Bounds on BeH₃⁵⁺ (regular tetrahedron, R = 0.8 bohr) carried over from other molecules

Two electrons move in the continuum around fixed nuclei: Be, H(1), H(2) and H(3) form a regular tetrahedron of edge R, where R = 0.8. In atomic units Ĥ = h₁ + h₂ + 1/r₁₂, with h = −∇²/2 − 4/r_Be − 1/r_H(1) − 1/r_H(2) − 1/r_H(3). Energies omit the nuclear repulsion, 3·1/0.8 + 3·4/0.8 = 18.75. The point group is C3v, with Be at (0, 0, 0.28), H(1) at (0.46, 0, −0.37), H(2) at (−0.23, 0.40, −0.37) and H(3) at (−0.23, −0.40, −0.37). How well do certified results for other charges and sizes bound the energy E of its lowest singlet and triplet, with no new integral?

Bounds are rounded outwards (lower ones down, upper ones up), with L/κ and its weighted sum rounded down and the cost of missing charge up. Percentages come from the printed numbers.

Let another molecule have the certified lower bound L, and fit on some of these centres when enlarged κ times. Scaling gives κT − ΣZ/r + 1/r₁₂ ≥ L/κ with its charges Z, where T is the kinetic energy. Averaging over equivalent placings shares those charges out. From a library of solved molecules of comparable charge and size, a linear program picks some, with weights w that use no more repulsion than Ĥ has (Σw ≤ 1), and leave a share t = 1 − Σwκ ≥ 0 of T. If charges totalling z are missing once w is rounded down, they and tT are bounded like a hydrogenic atom, which costs z²/t for singlets and 5z²/(8t) for triplets. Then E is at least Σ wL/κ less that cost. Each row names a molecule, its charges and the centres that it is put on, and κ is the first two centres' distance here over that in the molecule (rounded up if irrational). The linear program is run with molecules of up to two, three and then four centres, and a run is left out if it closes under a tenth of the remaining gap to the direct upper bound below.

singlets of diatomics | L | κ | Z at Be | Z at H(1) | L/κ | w
BeLi⁵⁺ (4, 3) on Be, H(1) | −22.042 | 0.8/0.8 = 1 | 4 | 1 | −22.042 | 1
weighted sum |  | 1 | 4 | 1 | −22.0420 | 1

No charge is missing, so E ≥ −22.0420.

singlets of up to three centres | L | κ | Z at Be | Z at H(1) | L/κ | w
BeH₂⁴⁺ (4, 1, 1) on Be, H(1), H(2) | −18.758 | 0.8/0.8 = 1 | 4 | 2/3 | −18.758 | 2/3
BeLiHe⁷⁺ (4, 3, 2) on Be, H(1), H(2) | −27.541 | 0.8/0.8 = 1 | 4 | 5/3 | −27.541 | 1/3
weighted sum |  | 1 | 4 | 1 | −21.6857 | 1

No charge is missing, so E ≥ −21.6857. From above, the library's best singlet trial function for this shape, that of LiHeH₂⁵⁺ (3, 2, 1, 1) on Be, H(1), H(2), H(3), with κ = 0.64, has T ≤ 6.697, 1/r₁₂ ≤ 1.385 and Σ1/r ≥ 4.808 at Be, 2.124 at H(1) and 1.791 at H(2)/H(3), so E ≤ 6.697/0.64² + (1.385 − 4·4.808 − 2.124 − 2·1.791)/0.64 ≤ −20.451.

triplets of diatomics | L | κ | Z at Be | Z at H(1) | L/κ | w
BeLi⁵⁺ (4, 3) on Be, H(1) | −19.152 | 0.8/0.8 = 1 | 4 | 1 | −19.152 | 1
weighted sum |  | 1 | 4 | 1 | −19.1520 | 1

No charge is missing, so E ≥ −19.1520.

triplets of up to three centres | L | κ | Z at Be | Z at H(1) | L/κ | w
LiHe₂⁵⁺ (3, 2, 2) on Be, H(1), H(2) | −14.225 | 0.8/1 = 0.8 | 3 | 4/3 | −17.782 | 13/28
BeH₂⁴⁺ (4, 1, 1) on Be, H(1), H(2) | −14.290 | 0.8/0.8 = 1 | 4 | 2/3 | −14.290 | 2/7
BHe₂⁷⁺ (5, 2, 2) on Be, H(1), H(2) | −30.360 | 0.8/0.5 = 1.6 | 5 | 4/3 | −18.975 | 1/28
CH₂⁶⁺ (6, 1, 1) on Be, H(1), H(2) | −28.241 | 0.8/0.6 = 4/3 | 6 | 2/3 | −21.181 | 3/14
weighted sum |  | 1 | 4 | 1 | −17.5553 | 1

No charge is missing, so E ≥ −17.5553.

triplets of up to four centres | L | κ | Z at Be | Z at H(1) | L/κ | w
HeH₃³⁺ (2, 1, 1, 1) on Be, H(1), H(2), H(3) | −6.379 | 0.8/1.5 = 8/15 | 2 | 1 | −11.961 | 1
weighted sum |  | 8/15 | 2 | 1 | −11.9610 | 1

With z = 2 and t = 7/15, E ≥ −11.9610 − 5.3572 = −17.3182. From above, the library's best triplet trial function for this shape, that of HeH₃³⁺ (2, 1, 1, 1) on Be, H(1), H(2), H(3), with κ = 8/15, has T ≤ 3.584, 1/r₁₂ ≤ 0.604 and Σ1/r ≥ 2.806 at Be and 1.651 at H(1)/H(2)/H(3), so E ≤ 3.584/(8/15)² + (0.604 − 4·2.806 − 3·1.651)/(8/15) ≤ −16.599.

Solving this system directly shows the losses. In brackets is each bound's distance from the direct upper bound, relative to the ionization energy (the ion's ground energy, from a separate trial function, less this level's upper bound: −11.846 + 21.369 = 9.523 for ¹A₁, −11.846 + 16.892 = 5.046 for ³A₁):

spin | direct enclosure | direct, without electron repulsion | carried lower bounds | carried upper bound
singlet | [−21.3691989, −21.3691594] | −23.694 (24%) | −22.0420 (7.1%), −21.6857 (3.3%) | −20.451 (9.6%)
triplet | [−16.892690, −16.892319] | −18.000 (22%) | −19.1520 (45%), −17.5553 (13%), −17.3182 (8.4%) | −16.599 (5.8%)

The carried bounds alone put the triplet at least 3.1328 above the singlet.